Where Temple's bound loses for ¹Σ⁺, ³Σ⁺ and ³Π in BeH₃⁵⁺ (line, R = 1.25 bohr)

Two electrons move in the continuum around fixed nuclei: H(1), Be, H(2) and H(3) lie on a line in that order, with spacing R, where R = 1.25. In atomic units Ĥ = h₁ + h₂ + 1/r₁₂, with h = −∇²/2 − 1/r_H(1) − 4/r_Be − 1/r_H(2) − 1/r_H(3). Energies omit the nuclear repulsion, 1/1.25 + 2·4/1.25 + 1/2.5 + 4/2.5 + 1/3.75 ≈ 9.467. The point group is C∞v, of whose rotations about the z axis only multiples of 45° are used to sort the states. In each of the sectors ¹Σ⁺ (totally symmetric), ³Σ⁺ and ³Π (transforming like x), the levels are E₀ ≤ E₁ ≤ …, with each multiplet counted once. How is a trial function's residual spread over kinetic energy, and what does weighting it gain?

Bounds are rounded outwards (lower ones and ρ down, upper ones up), and gaps and percentages come from the printed numbers. Gaps, w and w·m are rounded up, and shares of ‖r‖² down.

Certified lower bounds on the levels of h include −10.008 (1σ), −4.433 (2σ), −3.927 (3σ), −3.696 (1π), −2.885 (4σ), −2.377 (2π) and −1.986 (3π). Their sums bound the levels of Ĥ, as the repulsion is positive. Bazley's projection, 1/r₁₂ ≥ (Q r₁₂ Q)⁻¹ with Q spanned by the pairs of 44 orbitals, restores part of it:

sector | some low configurations without repulsion | Bazley's E₀ ≥ | Bazley's E₁ ≥
¹Σ⁺ | (1σ)² −20.016, 1σ 2σ −14.441, 1σ 3σ −13.935 | −17.864 | −13.524
³Σ⁺ | 1σ 2σ −14.441, 1σ 3σ −13.935, 1σ 4σ −12.893 | −13.602 | −13.129
³Π | 1σ 1π −13.704, 1σ 2π −12.385, 1σ 3π −11.994 | −12.792 | −11.828

For a normalized ψ of K symmetrized correlated Gaussians, λ = ⟨Ĥ⟩ is an upper bound and r = (Ĥ − λ)ψ is the residual. If λ < ρ ≤ E₁, then (Ĥ − E₀)(Ĥ − ρ) ≥ 0, which gives Temple's E₀ ≥ λ − ‖r‖²/(ρ − λ). Even with half its kinetic energy, h is certified to stay above −19.8. So with T the electrons' kinetic energy and any s > 0, Ĥ + c ≥ (T + s)/2 for c = 39.6 + s/2. Dividing the product by Ĥ + c discounts the residual's short wavelengths, and gives the weighted bound E₀ ≥ λ − μ(ρ + c)/(ρ − λ) for a certified μ ≥ 2⟨r|(T + s)⁻¹|r⟩. Both norms are rounded up far enough to cover the rounding of λ.

Both norms come from m(t) = ⟨r|exp(−tT)|r⟩, in which kinetic energies above about 1/t are damped: ‖r‖² = m(0), and μ must be at least 2∫exp(−st)m(t)dt over t > 0. That integrand is convex, so trapezoids overestimate it, and any μ ≥ Σ w·m will do. The weight w is exp(−st) times the lengths of the intervals beside t, with 2/s for the unbounded one. Each sector's first table has m for several bases, and that sum for the largest, all rounded up. Its second compares some smaller bases' gaps with their error, estimated by the height δ of their λ above the best one.

¹Σ⁺ has ρ = −13.524, s = 10 and c = 44.6:

t | m, K = 8 | m, K = 32 | m, K = 128 | w | w·m
0 | 39.4 | 8.28 | 1.41 | 2.00×10⁻⁷ | 2.82×10⁻⁷
2×10⁻⁷ | not computed | not computed | 0.192 | 1.00×10⁻⁶ | 1.92×10⁻⁷
1×10⁻⁶ | not computed | not computed | 0.0471 | 4.80×10⁻⁶ | 2.27×10⁻⁷
5×10⁻⁶ | not computed | 1.71 | 0.0146 | 1.90×10⁻⁵ | 2.78×10⁻⁷
2×10⁻⁵ | not computed | 0.621 | 0.00499 | 9.50×10⁻⁵ | 4.75×10⁻⁷
0.0001 | 9.19 | 0.216 | 0.00134 | 0.000480 | 6.44×10⁻⁷
0.0005 | 2.12 | 0.0661 | 0.000330 | 0.00190 | 6.27×10⁻⁷
0.002 | 0.665 | 0.0195 | 0.000108 | 0.00932 | 1.01×10⁻⁶
0.01 | 0.157 | 0.00415 | 2.79×10⁻⁵ | 0.0435 | 1.22×10⁻⁶
0.05 | 0.0475 | 0.000688 | 4.26×10⁻⁶ | 0.116 | 4.95×10⁻⁷
0.2 | 0.00991 | 9.33×10⁻⁵ | 4.65×10⁻⁷ | 0.0474 | 2.21×10⁻⁸

The sum is at most 5.48×10⁻⁶. With μ = 5.48×10⁻⁶ and λ = −17.6624803 the gap is 5.48×10⁻⁶·31.076/4.1384803 ≤ 0.0000412, against Temple's 1.41/4.1384803 ≤ 0.341. So E₀ ∈ [−17.6625215, −17.6624803].

K | λ | δ | ‖r‖² | μ | Temple gap/δ | weighted gap/δ
2 | −17.318 | 0.344 | 119 | 0.714 | 91 | 17
4 | −17.578 | 0.0845 | 74.9 | 0.181 | 219 | 16
8 | −17.645 | 0.0175 | 39.4 | 0.0315 | 546 | 14
16 | −17.6598 | 0.00268 | 19.1 | 0.00607 | 1723 | 17
32 | −17.66214 | 0.000340 | 8.28 | 0.000808 | 5885 | 18

³Σ⁺ has ρ = −13.129, s = 10 and c = 44.6:

t | m, K = 16 | m, K = 64 | m, K = 256 | w | w·m
0 | 21.7 | 6.42 | 1.03 | 1.00×10⁻⁶ | 1.03×10⁻⁶
1×10⁻⁶ | not computed | not computed | 0.0657 | 5.00×10⁻⁶ | 3.29×10⁻⁷
5×10⁻⁶ | not computed | not computed | 0.0233 | 1.90×10⁻⁵ | 4.43×10⁻⁷
2×10⁻⁵ | not computed | 0.625 | 0.00832 | 9.50×10⁻⁵ | 7.91×10⁻⁷
0.0001 | 5.16 | 0.215 | 0.00280 | 0.000480 | 1.35×10⁻⁶
0.0005 | 1.86 | 0.0685 | 0.000887 | 0.00190 | 1.69×10⁻⁶
0.002 | 0.820 | 0.0245 | 0.000301 | 0.00932 | 2.81×10⁻⁶
0.01 | 0.284 | 0.00653 | 7.11×10⁻⁵ | 0.0435 | 3.10×10⁻⁶
0.05 | 0.0512 | 0.00123 | 9.85×10⁻⁶ | 0.116 | 1.15×10⁻⁶
0.2 | 0.00665 | 0.000129 | 1.04×10⁻⁶ | 0.0474 | 4.93×10⁻⁸

The sum is at most 1.28×10⁻⁵. With μ = 1.28×10⁻⁵ and λ = −13.586595 the gap is 1.28×10⁻⁵·31.471/0.457595 ≤ 0.000881, against Temple's 1.03/0.457595 ≤ 2.26. So E₀ ∈ [−13.587476, −13.586595].

K | λ | δ | ‖r‖² | μ | Temple gap/δ | weighted gap/δ
2 | −13.174 | 0.413 | 77.0 | 0.580 | 4143 | 982
4 | −13.397 | 0.190 | 54.0 | 0.196 | 1060 | 121
8 | −13.509 | 0.0776 | 41.2 | 0.109 | 1397 | 116
16 | −13.565 | 0.0216 | 21.7 | 0.0344 | 2304 | 115

³Π has ρ = −11.828, s = 10 and c = 44.6 (its Gaussians also reach ³Φ, which Bazley's bound puts above −11.178):

t | m, K = 16 | m, K = 64 | m, K = 256 | w | w·m
0 | 12.6 | 3.77 | 1.35 | 1.00×10⁻⁶ | 1.35×10⁻⁶
1×10⁻⁶ | not computed | not computed | 0.0814 | 5.00×10⁻⁶ | 4.07×10⁻⁷
5×10⁻⁶ | not computed | 0.475 | 0.0177 | 1.90×10⁻⁵ | 3.37×10⁻⁷
2×10⁻⁵ | not computed | 0.153 | 0.00696 | 9.50×10⁻⁵ | 6.62×10⁻⁷
0.0001 | 1.27 | 0.0468 | 0.00267 | 0.000480 | 1.29×10⁻⁶
0.0005 | 0.509 | 0.0156 | 0.00109 | 0.00190 | 2.08×10⁻⁶
0.002 | 0.225 | 0.00609 | 0.000511 | 0.00932 | 4.77×10⁻⁶
0.01 | 0.0651 | 0.00189 | 0.000151 | 0.0435 | 6.57×10⁻⁶
0.05 | 0.0152 | 0.000428 | 2.68×10⁻⁵ | 0.116 | 3.11×10⁻⁶
0.2 | 0.00258 | 6.98×10⁻⁵ | 3.66×10⁻⁶ | 0.0474 | 1.74×10⁻⁷

The sum is at most 2.08×10⁻⁵. With μ = 2.08×10⁻⁵ and λ = −12.774951 the gap is 2.08×10⁻⁵·32.772/0.946951 ≤ 0.000720, against Temple's 1.35/0.946951 ≤ 1.43. So E₀ ∈ [−12.775671, −12.774951].

K | λ | δ | ‖r‖² | μ | Temple gap/δ | weighted gap/δ
2 | −12.439 | 0.336 | 71.4 | 0.531 | 348 | 85
4 | −12.681 | 0.0940 | 51.5 | 0.153 | 642 | 63
8 | −12.748 | 0.0270 | 26.3 | 0.0375 | 1059 | 49

At most 2.72 m(t) of ‖r‖² can lie at kinetic energies T < 1/t, so the rest lies higher. That share is shown for the largest basis, using a lower bound on its ‖r‖². The table also gives the factors by which the error and the two norms fall as K grows, and the enclosure's width relative to the ionization energy (the ion's ground energy, from a separate trial function, less this level's upper bound: −10.002 + 17.662 = 7.660 for ¹Σ⁺, −10.002 + 13.586 = 3.584 for ³Σ⁺, −10.002 + 12.774 = 2.772 for ³Π).

sector | share of ‖r‖² | K | δ falls by | μ by | ‖r‖² by | width | seconds for the largest basis
¹Σ⁺ | 1 − 2.72·0.0471/1.40 ≥ 90% at T > 1000000 | 8 → 32 | 51 | 39 | 4.8 | 0.00054% | 8.9
³Σ⁺ | 1 − 2.72·0.0657/1.02 ≥ 82% at T > 1000000 | 4 → 16 | 8.8 | 5.7 | 2.5 | 0.025% | 26
³Π | 1 − 2.72·0.0814/1.33 ≥ 83% at T > 1000000 | 2 → 8 | 12 | 14 | 2.7 | 0.026% | 51